Degenerate orbitals and ferromagnetism on a graph of seven sites and twelve bonds

N electrons have the one-particle Hamiltonian T for each spin, and a repulsion U > 0 on every site. Find the lowest eigenvalue E₀ and all ground states for
  (a) T = (c₁†c₂ + 2c₁†c₃ + 2c₁†c₄ + 5c₂†c₃ + 3c₂†c₄ + c₂†c₅ + 2c₂†c₆ + 4c₂†c₇ + 4c₃†c₄ + 2c₃†c₆ + 2c₃†c₇ + c₄†c₅ + h.c.) + 6c₂†c₂ + 5c₃†c₃ + 4c₄†c₄ + 3c₆†c₆ + 3c₇†c₇; N = 3
  (b) T = (c₁†c₂ + c₁†c₃ + c₁†c₄ + 3c₂†c₃ + 2c₂†c₄ + c₂†c₅ + c₂†c₆ + c₂†c₇ + c₃†c₄ + c₃†c₆ + c₃†c₇ + c₄†c₅ + h.c.) + 3c₂†c₂ + 2c₃†c₃ + c₄†c₄; N = 3
  (c) T = (2c₁†c₂ + 4c₁†c₃ + 4c₁†c₄ + 4c₂†c₃ + 3c₂†c₄ + c₂†c₅ + c₂†c₆ + c₂†c₇ + 4c₃†c₄ + c₃†c₆ + c₃†c₇ + c₄†c₅ + h.c.) + 3c₁†c₁ + 3c₂†c₂ + 5c₃†c₃ + 4c₄†c₄; N = 3
  (d) T = (2c₁†c₂ + c₁†c₃ + c₁†c₄ + 8c₂†c₃ + 3c₂†c₄ + c₂†c₅ + 2c₂†c₆ + c₂†c₇ + c₃†c₄ + 2c₃†c₆ + 2c₃†c₇ + c₄†c₅ + h.c.) + 9c₂†c₂ + 8c₃†c₃ + c₄†c₄; N = 3

(a) With b = c₁ + c₂ + 2c₃ + 2c₄, c₂ + c₄ + c₅, c₂ + c₃ + 2c₆, 2c₂ + c₃ + 2c₇, Σ b†b has T's hoppings and the diagonal (1, 7, 6, 5, 1, 4, 4). So T = Σ b†b − Σ c†c, and as the squares and the repulsion are nonnegative, E₀ ≥ −N = −3. Equality requires that no site is doubly occupied, and that all electrons are in orbitals that every b annihilates. These are spanned by
  φ₁ = (2, 0, 0, −1, 1, 0, 0)
  φ₂ = (10, 2, −4, −2, 0, 1, 0)
  φ₃ = (−6, −2, 2, 2, 0, 0, 1)
Filling each with spin up reaches the bound. Sites 5, 6 and 7 belong to one orbital each, so in a ground state each orbital has just one electron. Where two orbitals overlap, avoiding double occupancy then makes their spins symmetric (Mielke and Tasaki). Some of the overlaps link φ₁ and φ₂ at site 1; φ₁ and φ₃ at site 1, so the ground states are one multiplet of spin 3/2, at E₀ = −3.

(b) With b = c₁ + c₂ + c₃ + c₄, c₂ + c₄ + c₅, c₂ + c₃ + c₆, c₂ + c₃ + c₇, Σ b†b has T's hoppings and the diagonal (1, 4, 3, 2, 1, 1, 1). So T = Σ b†b − Σ c†c, and E₀ ≥ −N = −3. The null orbitals are
  φ₁ = (−1, −1, 1, 1, 0, 0, 0)
  φ₂ = (0, −1, 1, 0, 1, 0, 0)
  φ₃ = (1, 0, −1, 0, 0, 1, 1)
Sites 4, 5 and 7 belong to one orbital each. Some of the overlaps link φ₁ and φ₂ at site 2; φ₁ and φ₃ at site 1, so the ground states are one multiplet of spin 3/2, at E₀ = −3.

(c) With b = 2c₁ + c₂ + 2c₃ + 2c₄, c₂ + c₄ + c₅, c₂ + c₃ + c₆, c₂ + c₃ + c₇, Σ b†b has T's hoppings and the diagonal (4, 4, 6, 5, 1, 1, 1). So T = Σ b†b − Σ c†c, and E₀ ≥ −N = −3. The null orbitals are
  φ₁ = (−3, −2, 2, 2, 0, 0, 0)
  φ₂ = (−1, −2, 2, 0, 2, 0, 0)
  φ₃ = (1, 0, −1, 0, 0, 1, 1)
Sites 4, 5 and 7 belong to one orbital each. Some of the overlaps link φ₁ and φ₂ at site 1; φ₁ and φ₃ at site 1, so the ground states are one multiplet of spin 3/2, at E₀ = −3.

(d) With b = c₁ + 2c₂ + c₃ + c₄, c₂ + c₄ + c₅, 2c₂ + 2c₃ + c₆, c₂ + 2c₃ + c₇, Σ b†b has T's hoppings and the diagonal (1, 10, 9, 2, 1, 1, 1). So T = Σ b†b − Σ c†c, and E₀ ≥ −N = −3. The null orbitals are
  φ₁ = (1, 0, 0, −1, 1, 0, 0)
  φ₂ = (1, −2, 1, 2, 0, 2, 0)
  φ₃ = (0, 1, −1, −1, 0, 0, 1)
Sites 5, 6 and 7 belong to one orbital each. Some of the overlaps link φ₁ and φ₂ at site 1; φ₁ and φ₃ at site 4, so the ground states are one multiplet of spin 3/2, at E₀ = −3.